Casimir bounds for a Heisenberg magnet on an infinite decorated chain of four sites per cell

Site i has spin sᵢ and spin vector Sᵢ (ħ = 1). H is the sum of h over all shifts of the site numbers by multiples of 4. Enclose the ground-state energy per cell, e₀, for
  (a) h = S₁·S₂ + S₂·S₃ + S₂·S₄ + S₄·S₆ + S₄·S₇, with all spins 3/2
  (b) h = S₁·S₂ + S₂·S₃ + S₂·S₄ + S₄·S₆ + S₄·S₇, with spin 3/2 on site 1; 1/2 on sites 2, 3 and 4
  (c) h = 2S₁·S₂ + 2S₂·S₃ + 2S₂·S₄ + S₄·S₆ + S₄·S₇, with spin 1/2 on site 1; 3/2 on sites 2, 3 and 4

Bounds are rounded outwards (lower ones down, upper ones up). Percentages come from the rounded numbers as printed.

(a) Giving each term its own lowest eigenvalue, e₀ ≥ −75/4. Larger blocks can do better, and the addition of angular momenta solves some of them. Translates of a term count as the same term.

If the spins of two groups of sites add up to p ≥ q, the scalar product of their spin vectors is at least −q(p + 1). Allowing stars (a site with some of its neighbours), write h as the sum of the left sides in
  S₇·S₄ ≥ −(3/2)·(5/2) = −15/4
  S₆·(S₄ + S₅ + S₇ + S₈) ≥ −(3/2)·7 = −21/2
So e₀ ≥ −57/4 = −14.25.

Over all pairs of a group with total spin S, Σ Sᵢ·Sⱼ = [S(S+1) − Σ sᵢ(sᵢ+1)]/2. Allowing fully connected groups, write h as the sum of the left sides in
  S₂·(S₁ + S₄) ≥ −(3/2)·4 = −6
  S₄·S₆ + S₄·S₇ + S₆·S₇ ≥ (3/4 − 3·(15/4))/2 = −21/4
So e₀ ≥ −45/4 = −11.25.

For an upper bound, take the state, repeated every eight sites, with
  S₁ + S₄ (spin 3) and S₂ + S₇ (spin 3) coupled to spin 0, with scalar product −12
  S₆ + S₁₁ (spin 3) and S₅ + S₈ (spin 3) coupled to spin 0, with scalar product −12
In a group of sites at its largest spin p, Sᵢ acts as sᵢ/p times the group's spin, and an inner bond gives sᵢsⱼ. A bond between separate factors of the state gives ⟨Sᵢᶻ⟩⟨Sⱼᶻ⟩. Two cells give e₀ ≤ [−3 − 3 − 3 − 3 − 3 − 3]/2 = −9.

Hence −11.25 ≤ e₀ ≤ −9, a gap of 25% of the trial energy's depth below the spectrum's mean (at 0).

(b) Term by term, e₀ ≥ −17/4.

Allowing stars, write h as the sum of the left sides in
  S₇·S₄ ≥ −(1/2)·(3/2) = −3/4
  S₆·(S₄ + S₅ + S₇ + S₈) ≥ −(1/2)·4 = −2
So e₀ ≥ −11/4 = −2.75.

Allowing fully connected groups, write h as the sum of the left sides in
  S₂·(S₁ + S₄) ≥ −(1/2)·3 = −3/2
  S₄·S₆ + S₄·S₇ + S₆·S₇ ≥ (3/4 − 3·(3/4))/2 = −3/4
So e₀ ≥ −9/4 = −2.25.

For an upper bound, take the state, repeated every four sites, with
  S₁ and S₂ coupled to spin 1 up, with scalar product −5/4 and ⟨S₁ᶻ⟩ = 5/4, ⟨S₂ᶻ⟩ = −1/4
  the singlet S₄·S₇ = −3/4
The moments follow from a rule: if spins p and q are coupled to total spin S with Sᶻ = S, the first has the mean z component [S(S+1) + p(p+1) − q(q+1)]/(2S + 2). This gives ⟨h⟩ = −5/4 − 3/4 = −2.

Hence −2.25 ≤ e₀ ≤ −2, a gap of 13% of the trial energy's depth below the spectrum's mean (at 0). A ring of 8 sites gives −2.114 (uncertified).

(c) Term by term, e₀ ≥ −25.

Allowing stars, write h as the sum of the left sides in
  (1/2)S₁·S₂ ≥ −(1/2)·(1/2)·(5/2) = −5/8
  (1/2)S₂·(S₁ + S₃ + S₄) ≥ −(1/2)·(3/2)·(9/2) = −27/8
  S₆·(S₄ + S₅ + S₇ + S₈) ≥ −(3/2)·6 = −9
  (1/2)S₇·(S₄ + S₆) ≥ −(1/2)·(3/2)·4 = −3
  (1/2)S₄·(S₂ + S₇) ≥ −3
The shared terms add up: 1/2 + 1/2 + 1 = 2 for S₁·S₂; 1/2 + 1 + 1/2 = 2 for S₂·S₃, S₂·S₄; 1/2 + 1/2 = 1 for S₄·S₇. So e₀ ≥ −19.

Allowing fully connected groups, write h as the sum of the left sides in
  S₂·(S₁ + S₄) ≥ −(3/2)·3 = −9/2
  S₂·(S₁ + S₃ + S₄) ≥ −(3/2)·(9/2) = −27/4
  S₄·S₆ + S₄·S₇ + S₆·S₇ ≥ (3/4 − 3·(15/4))/2 = −21/4
Here 1 + 1 = 2 for S₁·S₂, S₂·S₄, S₂·S₃. So e₀ ≥ −33/2 = −16.5.

For an upper bound, take the state, repeated every eight sites, with
  S₁ + S₃ + S₄ (spin 7/2) and S₂ coupled to spin 2 up, with scalar product −27/4 and ⟨S₁ᶻ⟩ = 3/7, ⟨S₂ᶻ⟩ = −1, ⟨S₃ᶻ⟩ = ⟨S₄ᶻ⟩ = 9/7
  S₇ + S₈ (spin 3) and S₆ coupled to spin 3/2 down, with scalar product −6 and ⟨S₆ᶻ⟩ = 9/10, ⟨S₇ᶻ⟩ = ⟨S₈ᶻ⟩ = −6/5
  S₅ᶻ = −1/2
Two cells give e₀ ≤ [2·(−27/28) + 2·(−81/28) + 2·(−81/28) + (9/7)·(9/10) + (9/7)·(−6/5) + 2·(−1/2)·(9/10) + 2·(−3) + 2·(−3) + (−6/5)·(−1) + (−6/5)·(9/7)]/2 = −1899/140 ≤ −13.5642.

Hence −16.5 ≤ e₀ ≤ −13.5642, a gap of 22% of the trial energy's depth below the spectrum's mean (at 0). A ring of 8 sites gives −14.416.